18 particles with the Yukawa repulsion exp(−2r)/r in a periodic 2D cell

18 identical classical particles lie in a periodic cell of area 18, which is a 60° rhombus. They and their images interact by v(r) = exp(−2r)/r. Enclose e₀, the least value of the energy per particle e.

Bounds, including those on the frustration, are rounded outwards (lower ones down, upper ones up). Gaps come from the printed bounds.

The edges are 4.559, 4.559, and the wave exp(2πik·x) with indices (n₁ n₂) has k² = q/15.588, where q = n₁² + n₂² − n₁n₂. Take Ewald's split v = s + w with s = ∫ exp(−τr²) exp(−1/τ) dτ/√(πτ) over τ > π, and let a hat denote the Fourier transform. Then e = b + ½ Σ s(r) + ½ Σ m ŵ(k). The first sum is over a particle's partners and images, averaged over particles, and the second over k ≠ 0, with m = |Σ exp(2πik·x)|²/324. The constant is b = [ŵ(0) − w(0)]/2 = 0.36505. Both sums are nonnegative, so e₀ ≥ 0.3650.

A Bravais lattice fits if its reciprocal basis has integer indices with determinant ±18. The best found are:
basis | q | first three r (partners) | ½ Σ s | ½ Σ m ŵ | e, at most
(1 4) (5 2) | 13, 19 | 0.913 (2), 1.104 (2), 1.34 (2) | 0.0233 | 0.0198 | 0.4082
(4 2) (1 5) | 12, 21 | 0.877 (2), 1.161 (2), 1.316 (2) | 0.0278 | 0.0234 | 0.4163
(3 0) (4 6) | 9, 28 | 0.76 (2), 1.34 (2), 1.41 (2) | 0.0601 | 0.0479 | 0.4731
(3 0) (3 6) | 9, 27 | 0.76 (2), 1.316 (2), 1.52 (6) | 0.06011 | 0.04795 | 0.4732
The best of 304 numerical descents is lower by 0.0076. A particle's nearest partners average 1.33 at 0.97–0.98, 0.33 at 1.01, 1 at 1.02–1.04, 0.33 at 1.06, 0.33 at 1.07 and 0.67 at 1.09–1.10, and its verified energy gives e₀ ≤ 0.4006.

Following Delsarte and Yudin, move a function g(x) = Σ g_k cos(2πk·x)/18 from the first sum to the second. Both stay nonnegative if g lies below s summed over images and g_k ≥ −ŵ(k), and the bound rises by [g₀ − g(0)]/2. Linear programs find g, and Taylor bounds on boxes prove the inequality. Gaps are relative to the 0.0356 between b and the upper bound. Unused waves have g_k = 0, so their ½ Σ m ŵ is dropped, which is listed for the best trial on the same scale. The relaxed (dual) optimum can give an unused wave an impossible m ≤ −0.002, and the first with k² < 5.5 is named.
q up to | waves | lower bound | gap | dropped | violated | seconds
4 | 18 | 0.3707 | 84% | 45% | m(3 2) = −0.25 | 0.1
9 | 36 | 0.3792 | 60% | 41% | m(4 2) = −0.068 | 0.1
16 | 60 | 0.3844 | 46% | 22% | m(5 5) = −0.17 | 0.2
31 | 120 | 0.3942 | 18% | under 0.1% | m(7 4) = −0.13 | 0.1
52 | 198 | 0.3945 | 17% | under 0.1% | m(9 8) = −0.015 | 0.2
76 | 282 | 0.3945 | 17% | under 0.1% | m(10 7) = −0.065 | 0.1
So 0.3945 ≤ e₀ ≤ 0.4006.

Some waves of the best certificate, with m averaged over those related by symmetry (uncertified; 0 means zero within the solvers' tolerance):
indices | number | q | k | ŵ | ŵ + g_k | m, relaxed | m, trial
(1 1) | 6 | 1 | 0.253 | 0.757 | 0.774 | 0 | 0.0001
(2 1) | 6 | 3 | 0.439 | 0.322 | 0.319 | 0 | 0.0002
(2 2) | 6 | 4 | 0.507 | 0.223 | 0.216 | 0 | 0.0011
(3 2) | 12 | 7 | 0.670 | 0.0848 | 0.0666 | 0 | 0.0022
(3 3) | 6 | 9 | 0.760 | 0.0472 | 0.0300 | 0 | 0.0014
(4 2) | 6 | 12 | 0.877 | 0.0207 | 0.00429 | 0 | 0.033
(4 3) | 12 | 13 | 0.913 | 0.0159 | 0.0028 | 0 | 0.031
(4 4) | 6 | 16 | 1.013 | 0.00732 | 0 | 0.31 | 0.083
(5 3) | 12 | 19 | 1.104 | 0.00346 | 0 | 0.33 | 0.36
(5 4) | 12 | 21 | 1.161 | 0.00212 | 0 | 0.014 | 0.027
(5 5) | 6 | 25 | 1.266 | 0.000815 | 0.00017 | 0 | 0.022
(6 3) | 6 | 27 | 1.316 | 0.000509 | 0.0022 | 0 | 0.0001
Over all waves, and from unrounded values, the trial's ½ Σ (ŵ + g_k) m is 57% of the gap, with 15% from (3 2), and its pairs' s − g is the rest.

The infinite triangular crystal has e = 0.393543. This cell provably frustrates it, by between 0.00095 and 0.0071 per particle.